A Bose mixture of 2 + 8 particles with masses 1 and 3

In the 3D continuum (ħ = 1), 2 bosons A of mass 1 and 8 bosons B of mass 3 attract through −g/r, with g = 2 for AA, 1 for BB and 1 for AB. Bound the lowest energy E at zero total momentum.

Final and intermediate bounds are rounded outwards (lower ones down, upper ones up). Gaps come from the printed bounds.

1. Sharing the kinetic energy. Give like pairs k = (pᵢ − pⱼ)/2, and unlike ones, with i in A, k = xpᵢ − ypⱼ, where x + y = 1. Each k is conjugate to its pair's separation, so if the kinetic energy is Σ ak², H is a sum of hydrogen atoms, each at least −g²/(4a). Let S and S′ be each species' sum of p², and ±Q its total momentum. Then Σ k² is (2S − Q²)/4 over AA, (8S′ − Q²)/4 over BB, and 8x²S + 2y²S′ + 2xyQ² over AB. Matching the kinetic energy fixes the three a. The best x below comes from a scan.
x = 1/2: (23/75)(2S − Q²)/4 + 0.04(8S′ − Q²)/4 + (13/75)(2S + S′/2 + Q²/2) = S/2 + S′/6,
so E ≥ −(2²/(23/75) + 28·1²/0.04 + 16·1²/(13/75))/4 = −60200/299 ≥ −201.4.
x = 3/4: (1/13)(2S − Q²)/4 + (1/13)(8S′ − Q²)/4 + (4/39)(9S/2 + S′/8 + 3Q²/8) = S/2 + S′/6,
so E ≥ −(2²/(1/13) + 28·1²/(1/13) + 16·1²/(4/39))/4 = −143.
x = 0.7: (335/2883)(2S − Q²)/4 + (211/2883)(8S′ − Q²)/4 + (325/2883)(3.92S + 0.18S′ + 0.42Q²) = S/2 + S′/6,
so E ≥ −(2²/(335/2883) + 28·1²/(211/2883) + 16·1²/(325/2883))/4 ≥ −139.8.

2. Local energy. For ψ > 0, E is at least the least Hψ/ψ (Barta). Take a product of e^(−cr) over pairs, with c = μg and μ the reduced mass. Every 1/r cancels, each pair leaves −c²/(2μ), and each angle leaves −w cos θ, with w the product of the corner's two c over its mass. Maximize each triangle's three angles together. With unit vectors eᵢ along the opposite sides, taken round the triangle, Σ wᵢ cos θᵢ = w₁w₂w₃(Σ 1/wᵢ² − |Σ eᵢ/wᵢ|²)/2. Drop the square, unless one 1/w outweighs the other two: then the maximum is on a line, the two larger w less the smallest. Here c = 1 for AA, 3/2 for BB and 3/4 for AB, and the pairs leave −1 − 28·(3/4) − 16·(3/8) = −28.
Eight triangles AAB: w = 3/4, 3/4, 3/16 give at most 3/4 + 3/4 − 3/16 ≤ 1.313
56 triangles ABB: w = 9/16, 3/8, 3/8 give at most ((9/16)·(3/8)/(3/8) + (9/16)·(3/8)/(3/8) + (3/8)·(3/8)/(9/16))/2 = 0.6875
56 triangles BBB: w = 3/4, 3/4, 3/4 give at most 3·(3/4)/2 = 1.125
So E ≥ −28 − 8·1.313 − 56·0.6875 − 56·1.125 ≥ −140.1.

3. Product states. Any state bounds E from above, by −V²/(4T) after the best dilation, where V is its attraction and T its kinetic energy less the centre of mass's. N particles of mass m add N(1/m − 1/26)⟨p²⟩/2 to T. Clouds from e^(−ar) and e^(−br) have ⟨1/r₁₂⟩ = ab(a² + 3ab + b²)/(a + b)³, which is 5a/8 at a = b. For e^(−ar²/2) and e^(−br²/2) it's 2√(ab/(π(a + b))). T is 25/26 of an A's ⟨p²⟩ plus 46/39 of a B's.
With A in e^(−3r) and B in e^(−5r), T = (25/26)·9 + (46/39)·25 = 2975/78 and V = 2·5·3/8 + 28·5·5/8 + 16·3·5·(3² + 3·3·5 + 5²)/8³ ≥ 128.28. So E ≤ −128.28²/(4·(2975/78)) ≤ −107.8.
With A in e^(−r²) and B in e^(−5r²/2), T = 1.5·((25/26)·2 + (46/39)·5) = 305/26 and V = (2/√π)(2·√1 + 28·√(5/2) + 16·√(10/7)) ≥ 73.790. So E ≤ −73.790²/(4·(305/26)) ≤ −116.0.

Result: −139.8 ≤ E ≤ −116.0. Relative to the trial state's total binding, 116.0, the gaps are 73.6% (shared kinetic energy at x = 1/2), 23.3% (shared kinetic energy at x = 3/4), 20.5% (shared kinetic energy at x = 0.7) and 20.8% (local energy). Alone, each species' energy is at least −N²(N − 1)mg²/16 (Hall–Post), or −1 − 84 in all, so mixing gains at least 31.

Second case. 2 bosons A of mass 1 and 8 bosons B of mass 3 attract through −g/r, with g = 1 for AA, 1 for BB and 4 for AB.

1. Sharing the kinetic energy.
x = 1/2: (23/75)(2S − Q²)/4 + 0.04(8S′ − Q²)/4 + (13/75)(2S + S′/2 + Q²/2) = S/2 + S′/6,
so E ≥ −(1²/(23/75) + 28·1²/0.04 + 16·4²/(13/75))/4 ≥ −545.1.
x = 3/4: (1/13)(2S − Q²)/4 + (1/13)(8S′ − Q²)/4 + (4/39)(9S/2 + S′/8 + 3Q²/8) = S/2 + S′/6,
so E ≥ −(1²/(1/13) + 28·1²/(1/13) + 16·4²/(4/39))/4 = −2873/4 ≥ −718.3.
x = 0.52: (875/3072)(2S − Q²)/4 + (139/3072)(8S′ − Q²)/4 + (8125/49152)(2.1632S + 0.4608S′ + 0.4992Q²) = S/2 + S′/6,
so E ≥ −(1²/(875/3072) + 28·1²/(139/3072) + 16·4²/(8125/49152))/4 ≥ −542.8.

2. Local energy. Here c = 1/2 for AA, 3/2 for BB and 3 for AB, and the pairs leave −1/4 − 28·(3/4) − 16·6 = −469/4.
Eight triangles AAB: w = 3/2, 3/2, 3 give at most (3·(3/2)/(3/2) + 3·(3/2)/(3/2) + (3/2)·(3/2)/3)/2 = 3.375
56 triangles ABB: w = 9, 3/2, 3/2 give at most (9·(3/2)/(3/2) + 9·(3/2)/(3/2) + (3/2)·(3/2)/9)/2 = 9.125
56 triangles BBB: w = 3/4, 3/4, 3/4 give at most 3·(3/4)/2 = 1.125
So E ≥ −469/4 − 8·3.375 − 56·9.125 − 56·1.125 = −2873/4 ≥ −718.3.

3. Product states. T is 25/26 of an A's ⟨p²⟩ plus 46/39 of a B's.
With A in e^(−6r) and B in e^(−7r), T = (25/26)·36 + (46/39)·49 = 3604/39 and V = 5·6/8 + 28·5·7/8 + 64·6·7·(6² + 3·6·7 + 7²)/13³ ≥ 384.40. So E ≤ −384.40²/(4·(3604/39)) ≤ −399.7.
With A in e^(−2r²) and B in e^(−5r²/2), T = 1.5·((25/26)·4 + (46/39)·5) = 190/13 and V = (2/√π)(√2 + 28·√(5/2) + 64·√(20/9)) ≥ 159.20. So E ≤ −159.20²/(4·(190/13)) ≤ −433.5.

Result: −542.8 ≤ E ≤ −433.5. Relative to the trial state's total binding, 433.5, the gaps are 25.7% (shared kinetic energy at x = 1/2), 65.7% (shared kinetic energy at x = 3/4), 25.2% (shared kinetic energy at x = 0.52) and 65.7% (local energy). Alone, each species' energy is at least −N²(N − 1)mg²/16 (Hall–Post), or −1/4 − 84 in all, so mixing gains at least 349.2.

Third case. 2 bosons A of mass 1 and 8 bosons B of mass 3 attract through −g/r, with g = 4 for AA, 1 for BB and 2 for AB.

1. Sharing the kinetic energy.
x = 1/2: (23/75)(2S − Q²)/4 + 0.04(8S′ − Q²)/4 + (13/75)(2S + S′/2 + Q²/2) = S/2 + S′/6,
so E ≥ −(4²/(23/75) + 28·1²/0.04 + 16·2²/(13/75))/4 = −83825/299 ≥ −280.4.
x = 3/4: (1/13)(2S − Q²)/4 + (1/13)(8S′ − Q²)/4 + (4/39)(9S/2 + S′/8 + 3Q²/8) = S/2 + S′/6,
so E ≥ −(4²/(1/13) + 28·1²/(1/13) + 16·2²/(4/39))/4 = −299.
x = 0.6: (10/49)(2S − Q²)/4 + (3/49)(8S′ − Q²)/4 + (325/2352)(2.88S + 0.32S′ + 0.48Q²) = S/2 + S′/6,
so E ≥ −(4²/(10/49) + 28·1²/(3/49) + 16·2²/(325/2352))/4 ≥ −249.8.

2. Local energy. Here c = 2 for AA, 3/2 for BB and 3/2 for AB, and the pairs leave −4 − 28·(3/4) − 16·(3/2) = −49.
Eight triangles AAB: w = 3, 3, 3/4 give at most 3 + 3 − 3/4 = 5.25
56 triangles ABB: w = 9/4, 3/4, 3/4 give at most ((9/4)·(3/4)/(3/4) + (9/4)·(3/4)/(3/4) + (3/4)·(3/4)/(9/4))/2 = 2.375
56 triangles BBB: w = 3/4, 3/4, 3/4 give at most 3·(3/4)/2 = 1.125
So E ≥ −49 − 8·5.25 − 56·2.375 − 56·1.125 = −287.

3. Product states. T is 25/26 of an A's ⟨p²⟩ plus 46/39 of a B's.
With A in e^(−7r) and B in e^(−9r), T = (25/26)·49 + (46/39)·81 = 3709/26 and V = 4·5·7/8 + 28·5·9/8 + 32·7·9·(7² + 3·7·9 + 9²)/16³ ≥ 332.00. So E ≤ −332.00²/(4·(3709/26)) ≤ −193.1.
With A in e^(−r²) and B in e^(−3r²/2), T = 1.5·((25/26)·2 + (46/39)·3) = 213/26 and V = (2/√π)(4·√1 + 28·√(3/2) + 32·√1.2) ≥ 82.763. So E ≤ −82.763²/(4·(213/26)) ≤ −209.0.

Result: −249.8 ≤ E ≤ −209.0. Relative to the trial state's total binding, 209.0, the gaps are 34.2% (shared kinetic energy at x = 1/2), 43.1% (shared kinetic energy at x = 3/4), 19.5% (shared kinetic energy at x = 0.6) and 37.3% (local energy). Alone, each species' energy is at least −N²(N − 1)mg²/16 (Hall–Post), or −4 − 84 in all, so mixing gains at least 121.